Ground state of a quantum tree with five Dirichlet ends

The wires are CF, DE, FG, AO, DO, FO of length 1; AB, EH, HI of length 2; AC, CD, EO, HO of length 3. On each, the Hamiltonian is −d²/dx². At an end marked O, ψ = 0. At the vertices A to I, ψ is continuous and its outgoing slopes add up to zero. Bound the lowest level λ₁.

Bounds are rounded outwards (lower ones down, upper ones up), and the tabulated energies are rounded up. Gaps come from the printed bounds.

The total length is 24, and cutting AB, FG or HI would isolate a part from O, so rearrangement onto an interval with one free end gives λ₁ ≥ π²/2304 ≥ 0.00428.

The torsion function w solves −w″ = 1. Its vertex values, named after the vertices, obey Σ(own − neighbour's)/ℓ = Σℓ/2, summed over a vertex's wires, of lengths ℓ:

11A − 3B − 2C = 18
−A + B = 2
−2A + 10C − 2D − 6F = 21
−2C + 14D − 6E = 15
−6D + 11E − 3H = 18
−2C + 6F − 2G = 3
−2F + 2G = 1
−3E + 8H − 3I = 21
−H + I = 2

So (A, B, C, D, E, F, G, H, I) = (2197, 3141, 3124, 2365, 3297, 2034, 2270, 4527, 5471)/472.

wire | ℓ | w, with x from the first end | maximum | ∫w | ∫w²
AB | 2 | 2197/472 + 2x − x²/2 | 6.655 at B | 11.98 | 72.4
AC | 3 | 2197/472 + 1017x/472 − x²/2 | 6.976 at x = 1017/472 | 19.16 | 123.7
CD | 3 | 781/118 + 455x/472 − x²/2 | 7.083 at x = 455/472 | 19.69 | 130.3
CF | 1 | 781/118 − 427x/236 − x²/2 | 6.619 at C | 5.55 | 31.2
DE | 1 | 2365/472 + 146x/59 − x²/2 | 6.985 at E | 6.08 | 37.3
EH | 2 | 3297/472 + 1087x/472 − x²/2 | 9.591 at H | 17.24 | 149.8
FG | 1 | 1017/236 + x − x²/2 | 4.809 at G | 4.64 | 21.6
HI | 2 | 4527/472 + 2x − x²/2 | 11.591 at I | 21.85 | 239.4
AO | 1 | 2197/472 − 1961x/472 − x²/2 | 4.655 at A | 2.41 | 7.6
DO | 1 | 2365/472 − 2129x/472 − x²/2 | 5.011 at D | 2.59 | 8.8
EO | 3 | 3297/472 − 391x/472 − x²/2 | 6.985 at E | 12.73 | 66.5
FO | 1 | 1017/236 − 899x/236 − x²/2 | 4.309 at F | 2.24 | 6.6
HO | 3 | 4527/472 − 801x/472 − x²/2 | 9.591 at H | 16.64 | 115.6

For a positive function, the least value of −w″/w is a lower bound (Barta), so λ₁ ≥ 1/max w ≥ 0.08627. As a trial state, w gives λ₁ ≤ ∫w/∫w² ≈ 142.8/1011, at most 0.1413.

A bound on λ₂ comes from the trace of the Green function. Between vertices it is the inverse R of the conductance matrix, and 472R has the lower triangle

A: 383
B: 383 1327
C: 116 116 464
D: 23 23 92 299
E: 15 15 60 195 435
F: 58 58 232 46 30 352
G: 58 58 232 46 30 352 824
H: 9 9 36 117 261 18 18 723
I: 9 9 36 117 261 18 18 723 1667

Setting ψ = 0 at all vertices lowers no level, and reduces Σ1/λₙ by T = Σℓ(Rᵤᵤ + Rᵤᵥ + Rᵥᵥ)/3 = (4186 + 2889 + 2565 + 1048 + 929 + 2838 + 1528 + 6226 + 383 + 299 + 1305 + 352 + 2169)/1416 = 26717/1416. It leaves the lowest levels π²/9 and π²/9. So 1/λ₁ ≤ T + 9/π², or λ₁ ≥ 0.05055, and 1/λ₂ ≤ T + 18/π² − 1/0.1413, or λ₂ ≥ 0.0734. That fails to clear 0.1413.

Grounding one more vertex (ψ = 0 there) gives a lowest level of at most λ₂. The new torsion function peaks at 11.48 for A, 11.55 for B, 11.08 for C, 443/46 for D, 37/5 for E, 11.37 for F, 11.49 for G, 6.606 for H and 6.780 for I. With H grounded it has A = 1093/241, B = 1575/241, C = 1480/241, D = 1667/482, E = 849/241, F = 981/241, G = 2203/482, I = 2 and peaks on AC, so Barta gives λ₂ ≥ 0.151.

With more digits, the energy of w is 142.794/1010.79 ≈ 0.14127, and its variance is 24/1010.79 − 0.14127² ≈ 0.003787. Temple's bound is 0.14127 − 0.003787/(0.151 − 0.14127), which leaves nothing. Each further step solves −v″ = w and replaces w by v. The table gives its energy and variance, and Temple's bound both with λ₂ ≥ 0.151 and with λ₂ ≥ 0.194, which an exact count of levels proves.

step | upper | variance | lower, with 0.151 | with 0.194 | smaller gap/upper | time so far
1 | 0.1413 | 0.003787 | no bound | 0.0694 | 51% | <1 ms
2 | 0.13292 | 0.000398 | 0.1109 | 0.1264 | 4.9% | 2 ms
3 | 0.12964 | 0.000171 | 0.1216 | 0.1269 | 2.1% | 4 ms
4 | 0.1282 | 7.53×10⁻⁵ | 0.1248 | 0.1270 | 0.94% | 5 ms

With the bound on λ₂ at 1.51 times the last energy, this converges slowly. On a wire of length ℓ, a solution of energy k² is fixed by its end values, which allows an exact count. The number of levels below k² is Σ⌊kℓ/π⌋ plus the number of negative Gaussian pivots of the vertex matrix with diagonal Σ cot kℓ and off-diagonals −1/sin kℓ.

Here every kℓ is below π, so only the pivots count.

k | pivots, A to I | count
0.3564 | 4.39, 0.624, 3.23, 5.52, 2.90, 5.24, 1.12, 2.02, 7.7×10⁻⁵ | 0
0.3565 | 4.39, 0.624, 3.23, 5.52, 2.90, 5.24, 1.12, 2.02, −0.00067 | 1

The count alone gives 0.127020 ≤ λ₁ ≤ 0.127093.